Which of these lower bounds are real? 7 electrons in 6 orbitals of NiCH₃

NiCH₃. Its heavy atoms lie along y. We keep 7 electrons in 6 localized ROHF/def2-SVP orbitals of the doublet, and freeze the other 30. Filled in the mean field: 1 = d(Ni), 2 = dyz(Ni), 3 = sd(Ni). Half filled: 4 = dxz(Ni). Empty: 5 = outer hybrid(Ni), 6 = outer dyz(Ni). Outer orbitals lie beyond the valence shells.
H = Σ h_pq E_pq + ½ Σ (pq|rs) (E_pq E_rs − δ_qr E_ps), where E_pq = a†_p↑ a_q↑ + a†_p↓ a_q↓. It is defined by these rounded integrals, in millihartree, with h_pq = h_qp and (pq|rs) = (qp|rs) = (rs|pq). Any others are small, and are set to zero.
h11 = −5761, h22 = −5712, h33 = −5071, h44 = −5794, h55 = −2528, h66 = −2782, h13 = −43, h15 = 37, h24 = −6, h26 = 1280, h35 = 1098, h46 = −2
(11|11) = 991, (11|22) = 907, (11|33) = 797, (11|44) = 956, (11|55) = 514, (11|66) = 620, (22|22) = 974, (22|33) = 815, (22|44) = 914, (22|55) = 538, (22|66) = 653, (33|33) = 763, (33|44) = 802, (33|55) = 504, (33|66) = 571, (44|44) = 1006, (44|55) = 516, (44|66) = 623, (55|55) = 458, (55|66) = 447, (66|66) = 527
(12|12) = 37, (13|13) = 38, (14|14) = 21, (15|15) = 7, (16|16) = 13, (23|23) = 21, (24|24) = 38, (25|25) = 11, (26|26) = 142, (34|34) = 38, (35|35) = 88, (36|36) = 11, (45|45) = 7, (46|46) = 13, (56|56) = 24
(11|15) = −5, (11|26) = −227, (11|35) = −185, (22|13) = 18, (22|15) = −10, (22|26) = −247, (22|35) = −196, (33|26) = −189, (33|35) = −175, (44|15) = −4, (44|26) = −230, (44|35) = −187, (55|26) = −73, (55|35) = −75, (66|13) = 12, (66|15) = −5, (66|26) = −102, (66|35) = −97
(12|16) = −13, (12|23) = −8, (12|36) = 8, (12|56) = −9, (13|15) = −10, (15|26) = 4, (16|23) = 5, (16|25) = −5, (23|25) = −9, (23|36) = −9, (23|56) = 9, (24|46) = −13, (25|36) = 5, (25|56) = 5, (26|35) = 95, (34|45) = −11, (36|56) = −7

Several shortcuts offer a lower bound on the lowest doublet level without proving a gap. The aim is to refute each with a trial state, or else to prove it properly. The exact low levels and their states were computed first, by diagonalization. No proof relies on them, but they were used to pose the problem, and help to choose where to start and when to stop. A ket such as |2u2ud0⟩ is the normalized, spin-adapted configuration with those occupations n1, n2, …, where u and d are single electrons that raise and lower the running spin by ½ (Condon–Shortley phases, creators in orbital order). Numbers are shown rounded, so 0.00 need not be exactly zero, and bounds are rounded outwards. Any number whose inputs aren't all shown comes from unrounded values, and a list of the lowest or largest may stop within a tie.

Setting up
E₁ ≤ E₂ ≤ … are the levels of H on the 210 doublet configurations of 7 electrons.
Measure energies from ⟨222u00|H|222u00⟩ = −21023. The mean field of |222u00⟩, F_pq = h_pq + Σ_r n_r [(pq|rr) − ½(pr|rq)], has F11 = −491.5, F22 = −457, F33 = −360, F44 = −44, F55 = 990.5, F66 = 1356.5 and F15 = 8, with the rest at most 6 in size.
The lowest diagonal energies:
  |222u00⟩ at 0
  ⟨u22200|H|u22200⟩ = F44 − F11 + ½(44|44) − (11|44) + ½(14|14) = −44 + 491.5 + ½·1006 − 956 + ½·21 = 5 (d(Ni) → dxz(Ni))
  ⟨2u2200|H|2u2200⟩ = F44 − F22 + ½(44|44) − (22|44) + ½(24|24) = −44 + 457 + ½·1006 − 914 + ½·38 = 21 (dyz(Ni) → dxz(Ni))
  ⟨22u200|H|22u200⟩ = F44 − F33 + ½(44|44) − (33|44) + ½(34|34) = −44 + 360 + ½·1006 − 802 + ½·38 = 36 (sd(Ni) → dxz(Ni))
  |2u2ud0⟩ at 914, |uu22d0⟩ at 915

A trial state for E₁
Let ψ be the normalized lowest state in a trial space of selected configurations, with the mean μ (an upper bound), the residual r = (H − μ)ψ and the variance σ² = |r|². Select |222u00⟩, |202u02⟩, |2uuudd⟩, |220u20⟩, |2uduud⟩, |2uuddu⟩ and |2ududu⟩. Their matrix's lower triangle:
  |222u00⟩: 0
  |202u02⟩: 142, 2800
  |2uuudd⟩: 127, 134, 2430
  |220u20⟩: 88, 0, 134, 2082
  |2uduud⟩: −87, −67, −116, −67, 2328.5
  |2uuddu⟩: 78, 82, 52, 82, −65.5, 2424.5
  |2ududu⟩: 50, 38.5, 93, 38.5, −9.5, 67, 2305.5
Then μ = −21.19 and σ² = 5650. Here ψ = 1.00|222u00⟩ − 0.05|202u02⟩ − 0.04|2uuudd⟩ − 0.04|220u20⟩ + 0.03|2uduud⟩ − 0.03|2uuddu⟩ − 0.02|2ududu⟩. The trial space holds the lowest configuration and the six that couple to it most. It was picked from eight simple trial spaces, favouring those for which the exact level shows that shortcuts fail. If the first level is E and the second is at least β > μ, then ⟨(H − E)(H − β)⟩ ≥ 0 gives Temple's bound E ≥ μ − σ²/(β − μ), whose last term is the loss.

The shortcuts (none of them proved, with Δ = H_ff − μ)
  (a) Temple's formula with the second Ritz value: β = 2022 gives −21.2 − 5650/2043 = −24.0
  (b) Temple's formula with the second diagonal energy: β = 5 gives −21.19 − 5653.4/26.19 = −237.1
  (c) Weinstein's μ − σ, as some level lies within σ of μ: −21.2 − √5650 = −96.4
  (d) Second order, doubled for safety, μ − 2 Σ r²/Δ: −21.2 − 2(6.0²/42 + 37²/2440 + 22²/988 + …) = −27.8
  (e) The line through the lowest configuration's and ψ's variance and mean, at zero variance: −21.2·63500/(63500 − 5650) = −23.3

What could they have missed?
A configuration with coupling r that lies Δ higher should lower a state by the gain √(Δ²/4 + r²) − Δ/2. The gains for ψ add up to 3.3, as if its residual lay 5650/3.3 = 1700 above μ, so any β much above 1700 is suspect. But the residual can't warn of a state that ψ barely couples to. Each low configuration, less the gains from those above it:
  |222u00⟩: 0 − 28 = −28, with 1.00 in ψ
  |u22200⟩: 5 − 26 = −21, with r = 0
  |2u2200⟩: 21 − 12 = 9, with r = 6.0
  |22u200⟩: 36 − 18 = 18, with r = 0

To second order, E₁ ≈ −24. So try to prove E₁ > −237.1, which takes a lower bound on E₁.

A lower bound on E₁
The bootstrap bounds an operator from below by writing it, at fixed electron number and spin, as a constant plus spin-summed squares |O|² = O†O of combinations of aa, a†a† or a†a (the P, Q and G conditions). Its certificates are checked exactly but not printed. The bootstrap of H itself gives E₁ ≥ −26.6. Below, S_pq = ½ a†_p σ a_q is a spin density. In |222u00⟩ the squares add up to 26.6, with 19 from densities, 5 from spin densities, 1 from hole pairs and the rest from electron pairs. That includes 18 from 465|E_26 + 0.7E_35 + 0.2n5 + 0.1E_62 + …|² and 3.4 from 511|S_26 + 0.6S_35 − 0.3S_66 − 0.05S_62 + …|².

Hence E₁ ≥ −26.6, which is above −27.8. So (b), (c) and (d) are true.

To second order, E₁ ≈ −24.5. So try to prove E₁ < −23.3, which takes an upper bound on E₁.

Improving the trial state for E₁
Each addition cancels its share of σ², but brings new residuals.
Candidates to add:
  |22uud0⟩: r = 0.996·8.6 + 0.044·110 + 0.036·127 + 0.031·50 + … = 22.34, Δ = 988, gain 0.505, share 9%
  |2u2200⟩: r = 0.996·6 = 5.98, Δ = 42, gain 0.83, share 0.6%
  |2u2u0d⟩: r = 0.046·185 + 0.996·8.6 + 0.044·104 + 0.031·77 + … = 24.1, Δ = 1389, gain 0.42, share 10%
  |2uudud⟩: r = 0.996·45 − 0.031·98 − 0.046·47.5 − 0.036·47.5 + … = 37, Δ = 2440, gain 0.56, share 24%
  |2u0u2d⟩: r = 0.044·234 + 0.036·258 + 0.031·130 + 0.017·4.3 + … = 24, Δ = 3754, gain 0.15, share 10%
  |20uud2⟩: r = 0.044·308 + 0.046·231 + 0.017·141 + 0.031·78 + … = 31, Δ = 4071, gain 0.24, share 17%
This step's goal is to bring the upper bound on E₁ below −23.4. Steps of fewer configurations were tried first, but the best of each size falls short of that. Add all but |2u0u2d⟩ and |20uud2⟩, the best four of these for μ. Then μ = −23.4 and σ² = 3400. Choosing by share gives μ = −22.5, σ² = 1890.

Hence E₁ ≤ −23.4, which is below −23.3. So (e) is false.

To second order, E₁ ≈ −24.6. So try to prove E₁ < −24, which takes an upper bound on E₁.

Improving the trial state for E₁
The largest |r| are 26 on |20uud2⟩, 21 on |200u22⟩ and 21 on |2u0u2d⟩. Totals above each cut:
  above 20: three configurations, gain 0.37, share 47%
  above 10: 10 configurations, gain 0.84, share 85%
  above 5: 17 configurations, gain 1.1, share 98%
This step's goal is to bring the upper bound on E₁ below −24.1. Of the cuts on |r| that were tried (20 and 10), take the highest that meets the goal. Add all above 10, which takes the trial space from 11 to 21 configurations. Then μ = −24.2 and σ² = 530.

Hence E₁ ≤ −24.2, which is below −24. So (a) is false.

Result
So E₁ lies in [−26.6, −24.2], a window of 2.4.
  (a) −24.0: false, by at least 0.2
  (b) −237.1: true, with at least 210 to spare
  (c) −96.4: true, with at least 69 to spare
  (d) −27.8: true, with at least 1.2 to spare
  (e) −23.3: false, by at least 0.9
Diagonalization gives E₁ = −24.57 and E₂ = −19 (computed). So (b) reached a true bound from a false β.

A second case: 7 electrons in a quartet, with the same Hamiltonian

Several shortcuts offer a lower bound on the lowest quartet level without proving a gap. The aim is to refute each with a trial state, or else to prove it properly. Again the exact levels and states were used to pose the problem, and help to choose where to start, which bounds to try or keep and when to stop.

Setting up
E₁ ≤ E₂ ≤ … are the levels of H on the 84 quartet configurations of 7 electrons.
Measure energies from ⟨22uuu0|H|22uuu0⟩ = −20199. The mean field of |22uuu0⟩ has F11 = −759, F22 = −729, F33 = −281.5, F44 = −314.5, F55 = 759.5, F66 = 1226, F15 = 8, F26 = 108.5 and F35 = 48.5, with the rest at most 6 in size.
The lowest diagonal energies:
  |22uuu0⟩ at 0
  ⟨u2u2u0|H|u2u2u0⟩ = F44 − F11 + ½(44|44) − (11|44) − ½(13|13) + ½(14|14) − ½(15|15) + ½(34|34) + ½(45|45) = −314.5 + 759 + ½·1006 − 956 − ½·38 + ½·21 − ½·7 + ½·38 + ½·7 = 2 (d(Ni) → dxz(Ni))
  ⟨2uu2u0|H|2uu2u0⟩ = F44 − F22 + ½(44|44) − (22|44) − ½(23|23) + ½(24|24) − ½(25|25) + ½(34|34) + ½(45|45) = −314.5 + 729 + ½·1006 − 914 − ½·21 + ½·38 − ½·11 + ½·38 + ½·7 = 29 (dyz(Ni) → dxz(Ni))
  |2u2uu0⟩ at 63

A trial state for E₁
Select |22uuu0⟩, |20uuu2⟩, |2uuuud⟩, |2uduuu⟩ and |2uuduu⟩. Their matrix's lower triangle:
  |22uuu0⟩: 0
  |20uuu2⟩: 142, 3083
  |2uuuud⟩: −111.8, −293, 1480.5
  |2uduuu⟩: −89, −167, 104, 1449
  |2uuduu⟩: −55, −93, 58, 16, 1412
Then μ = −18.5 and σ² = 814. Here ψ = 1.00|22uuu0⟩ + 0.06|2uuuud⟩ + 0.05|2uduuu⟩ − 0.04|20uuu2⟩ + 0.03|2uuduu⟩. The trial space holds the lowest configuration and the four that couple to it most. It was picked from eight simple trial spaces, favouring those for which the exact level shows that shortcuts fail.

The shortcuts (none of them proved, with Δ = H_ff − μ)
  (a) Temple's formula with the second Ritz value: β = 1344.9 gives −18.5 − 814/1363 = −19.1
  (b) Temple's formula with the second diagonal energy: β = 2 gives −18.5 − 814/20.5 = −58.2
  (c) Weinstein's μ − σ, as some level lies within σ of μ: −18.54 − √814 = −47.1
  (d) Second order, μ − Σ r²/Δ, as if it overshot: −18.5 − (5.9²/48 + 18²/1435 + 6.9²/330 + …) = −19.8
  (e) The line through the lowest configuration's and ψ's variance and mean, at zero variance: −18.54·44700/(44700 − 814) = −18.9

What could they have missed?
The gains for ψ add up to 1.3, as if its residual lay 814/1.28 = 640 above μ, so any β much above 620 is suspect. Each low configuration, less the gains from those above it:
  |22uuu0⟩: 0 − 25 = −25, with 1.00 in ψ
  |u2u2u0⟩: 2 − 23 = −21, with r = 0
  |2uu2u0⟩: 29 − 26 = 3, with r = −5.9
  |2u2uu0⟩: 63 − 34 = 29, with r = 0

To second order, E₁ ≈ −20. So try to prove E₁ > −58.2, which takes a lower bound on E₁.

A lower bound on E₁
The bootstrap of H itself gives E₁ ≥ −88. In |22uuu0⟩ the squares add up to 88, with 75 from densities, 11 from hole pairs and the rest from electron pairs. That includes 47 from 68|(n5 − 1) + E_26 − 0.7n6 − 0.3E_35 + 0.08E_62 + 0.8 + …|² and 16 from 194|E_26 + E_35 + 0.2n6 + 0.2E_62 + 0.2E_53 + …|².

A lower bound on E₄
The bootstrap with a penalty was tried first, without success. Bounds on E₂, E₃, E₄ and E₅ were sought with four model spaces from a greedy search, and the one below was picked for a wide gap, favouring fewer states to follow. Gershgorin's theorem, with positive weights w, comes from a square (w_g c_f ± w_f c_g)² in the amplitudes of each two coupled configurations. Outside a chosen model space, it puts H above the diagonal matrix G_f = H_ff − R_f/w_f, with R_f = Σ |H_fg| w_g over the others outside. If the model space has m configurations, then by min-max level m + 1 is at least the lowest row G_f.
Take |22uuu0⟩, |u2u2u0⟩ and |2uu2u0⟩ as the model space. Equal weights give:
  |2u2uu0⟩: 63 − (175 to |202uuu⟩ + 105 to |2uuu20⟩ + 95 to |20uu2u⟩ + 110 to 14 others) = −422
  |uu22u0⟩: 64 − (172 to |u022uu⟩ + 104 to |uuu220⟩ + 95 to |u0u22u⟩ + 77 to 11 others) = −384
  |u22uu0⟩: 130 − (150 to |uu2uud⟩ + 142 to |u02uu2⟩ + 119 to |ud2uuu⟩ + 491 to 17 others) = −772
The other 78 rows are at least −294. So E₄ ≥ −772. No weights can lift every row above a configuration's second-order energy, the lowest root of t = H_ff − Σ H_fg²/(H_gg − t), since each neighbour g needs w_g ≥ |H_fg| w_f/(H_gg − t). The lowest root, for |2u2uu0⟩, is t = 63 − 175²/(1595 − t) − 105²/(1203 − t) − 95²/(2888 − t) − … = 30. The true limit for weights is 22 (computed), the lowest level outside the model space if every coupling is made negative. To reach a target t, start at w = 1 and keep raising each weight to the first whole number above R_f/(H_ff − t).
Take the target t = 20, which bisection finds to be the highest multiple of 5 that weights of up to 200 reach. Eight rows fall short, the worst needing 485/43 = 11 for |2u2uu0⟩, 448/44 = 10 for |uu22u0⟩ and 902/110 = 8.2 for |u22uu0⟩. The weights settle at 87 for |uu22u0⟩; 86 for |2u2uu0⟩; 39 for |u22uu0⟩; 11 for |u022uu⟩ and |202uuu⟩; 10 for |uuu220⟩ and |2uuu20⟩; 2 to 6 for 27 more; 1 elsewhere. For example:
  |2u2uu0⟩: 63 − (175·11 to |202uuu⟩ + 105·10 to |2uuu20⟩ + 723 to 15 others)/86 = 20
  |uu22u0⟩: 64 − (172·11 to |u022uu⟩ + 104·10 to |uuu220⟩ + 872 to 12 others)/87 = 20
So E₄ ≥ 20.

Trial states for E₁
The eigenvalues θ₁ ≤ θ₂ ≤ … of H in a trial space of selected configurations (Ritz values) bound the levels from above. Their unit vectors φ_k, with the largest coefficient positive, have residuals r_k = (H − θ_k)φ_k outside that space. Select |22uuu0⟩, |u2u2u0⟩, |2uu2u0⟩, |20uuu2⟩, |2uuuud⟩, |2uduuu⟩ and |2uuduu⟩, and follow three states. Their matrix's lower triangle:
  |22uuu0⟩: 0
  |u2u2u0⟩: 0, 2
  |2uu2u0⟩: −6, 0, 29
  |20uuu2⟩: 142, 0, 0, 3083
  |2uuuud⟩: −111.8, 0, 2.2, −293, 1480.5
  |2uduuu⟩: −89.1, 0, 0, −167, 104, 1449
  |2uuduu⟩: −54.7, 0, −1.6, −93, 58, 16, 1412
Then θ = (−19.26, 2.0, 29.7) and |r|² = (1080, 43300, 19300). Here φ₁ = 0.99|22uuu0⟩ + 0.12|2uu2u0⟩ + 0.06|2uuuud⟩ + 0.05|2uduuu⟩ + …; φ₂ = 1.00|u2u2u0⟩; φ₃ = 0.99|2uu2u0⟩ − 0.12|22uuu0⟩ − 0.01|2uuuud⟩ − 0.01|2uduuu⟩ + …. Lehmann's bound is Temple's for m states at once. If level m + 1 is at least β > θ_m, then levels 1 to m are at least the eigenvalues, in order, of the matrix L_kl = θ_k δ_kl − r_k·r_l/√((β − θ_k)(β − θ_l)). With β = 20, which isn't above θ₃, there's no bound yet.
Large residuals:
  |2uuudu⟩: H_ff = 1416, r₁ = −0.988·23 + 0.036·81 + 0.062·30 − 0.051·36 + … = −18, r₂ = 0, r₃ = 2.8
  |20u2uu⟩: H_ff = 1514, r₁ = 17, r₂ = 0, r₃ = 0.993·134 − 0.0063·4.2 − 0.0028·7.3 − 0.0043·2 = 133
  |uuu2ud⟩: H_ff = 1479.5, r₁ = 0, r₂ = 1.00·108 = 108, r₃ = 0
  |u0u2u2⟩: H_ff = 3078, r₁ = 0, r₂ = 1.00·142 = 142, r₃ = 0
This step's goal is to lift the lower bound on E₁ above −57.6. Steps of up to five configurations, from a longer list, were tried, but the best of each size falls short of that, so settle for a smaller one. Add |20u2uu⟩, |uuu2ud⟩ and |u0u2u2⟩, the best three of these for the lower bound on E₁. Then θ = (−19.5, −10.7, 18.0) and |r|² = (799, 8250, 1390). With β = 20, L11 = −19.5 − 799/39.5 = −40, L22 = −10.71 − 8249/30.71 = −279.3, L33 = 17.9544 − 1394.2/2.0456 = −663.6, L12 = 0, L13 = −110/√(39.5·2.0456) = −12 and L23 = 0. Its eigenvalues give E₁ ≥ −664, E₂ ≥ −280 and E₃ ≥ −40.
Large residuals:
  |22u0uu⟩: H_ff = 1432, r₁ = 3.9, r₂ = 0, r₃ = 9.1
  |2uuudu⟩: H_ff = 1416, r₁ = −18, r₂ = 0, r₃ = 3.5
  |2uu0u2⟩: H_ff = 3030, r₁ = 1.8, r₂ = 0, r₃ = 12
  |u2u20u⟩: H_ff = 299, r₁ = 1.4, r₂ = 0, r₃ = 8.8
  |uu22u0⟩: H_ff = 64, r₁ = −4.0, r₂ = 0, r₃ = −25
  |uuu220⟩: H_ff = 1201, r₁ = −2.2, r₂ = 0, r₃ = −13
  |udu2uu⟩: H_ff = 1432, r₁ = 0, r₂ = −76, r₃ = 0
  |02u2uu⟩: H_ff = 1427, r₁ = 1.5, r₂ = 0, r₃ = 9.5
  |0uu2u2⟩: H_ff = 3018, r₁ = 1.9, r₂ = 0, r₃ = 12
This step's goal is to lift the lower bound on E₁ above −57.6. Steps of up to six configurations were tried, but the best of each size falls short of that, so settle for a smaller one. Add |2uu0u2⟩, |u2u20u⟩, |uuu220⟩, |02u2uu⟩ and |0uu2u2⟩, the best five of these for the lower bound on E₁. Then θ = (−19.5, −10.7, 17.4) and |r|² = (785, 8250, 798). With β = 20, L11 = −19.5 − 785/39.5 = −39.4, L22 = −10.71 − 8249/30.71 = −279.3, L33 = 17.35 − 798/2.65 = −284, L12 = 0, L13 = −18.1/√(39.5·2.65) = −1.8 and L23 = 0. Its eigenvalues give E₁ ≥ −285, E₂ ≥ −280 and E₃ ≥ −40. Choosing by |r₃| gives θ = (−19.8, −10.7, 4.7), |r|² = (935, 8250, 6800), E₁ ≥ −444.
The largest |r| are 76 on |udu2uu⟩, 41 on |uud2uu⟩ and 25 on |uu22u0⟩. This step's goal is to lift the lower bound on E₁ above −57.6. Of the cuts on |r| that were tried (50, 30 and 20), take the highest that meets the goal. Add all above 20, and then any whose new residuals are above it, which takes the trial space from 15 to 20 configurations. Then θ = (−20.0, −15.9, 0.0) and |r|² = (747, 751, 245). With β = 20, L11 = −19.96 − 747/39.96 = −38.7, L22 = −15.9 − 751/35.9 = −36.82, L33 = 0.0 − 244.5/20.0 = −12.2, L12 = 0, L13 = 131/√(39.96·20.0) = 4.6 and L23 = 0. Its eigenvalues give E₁ ≥ −39.5, E₂ ≥ −36.9 and E₃ ≥ −11.5.

Hence E₁ ≥ −39.5, which is above −47.1. So (b) and (c) are true.

Hence E₁ ≤ −19.9, which is below −19.8. So (a), (d) and (e) are false.

Result
So E₁ lies in [−39.5, −19.9], a window of 19.6.
  (a) −19.142: false, by at least 0.75
  (b) −58.2: true, with at least 18 to spare
  (c) −47.08: true, with at least 7.5 to spare
  (d) −19.8352: false, by at least 0.064
  (e) −18.9: false, by at least 1
Diagonalization gives E₁ = −20.55 and E₂ = −17 (computed). So (b) reached a true bound from a false β.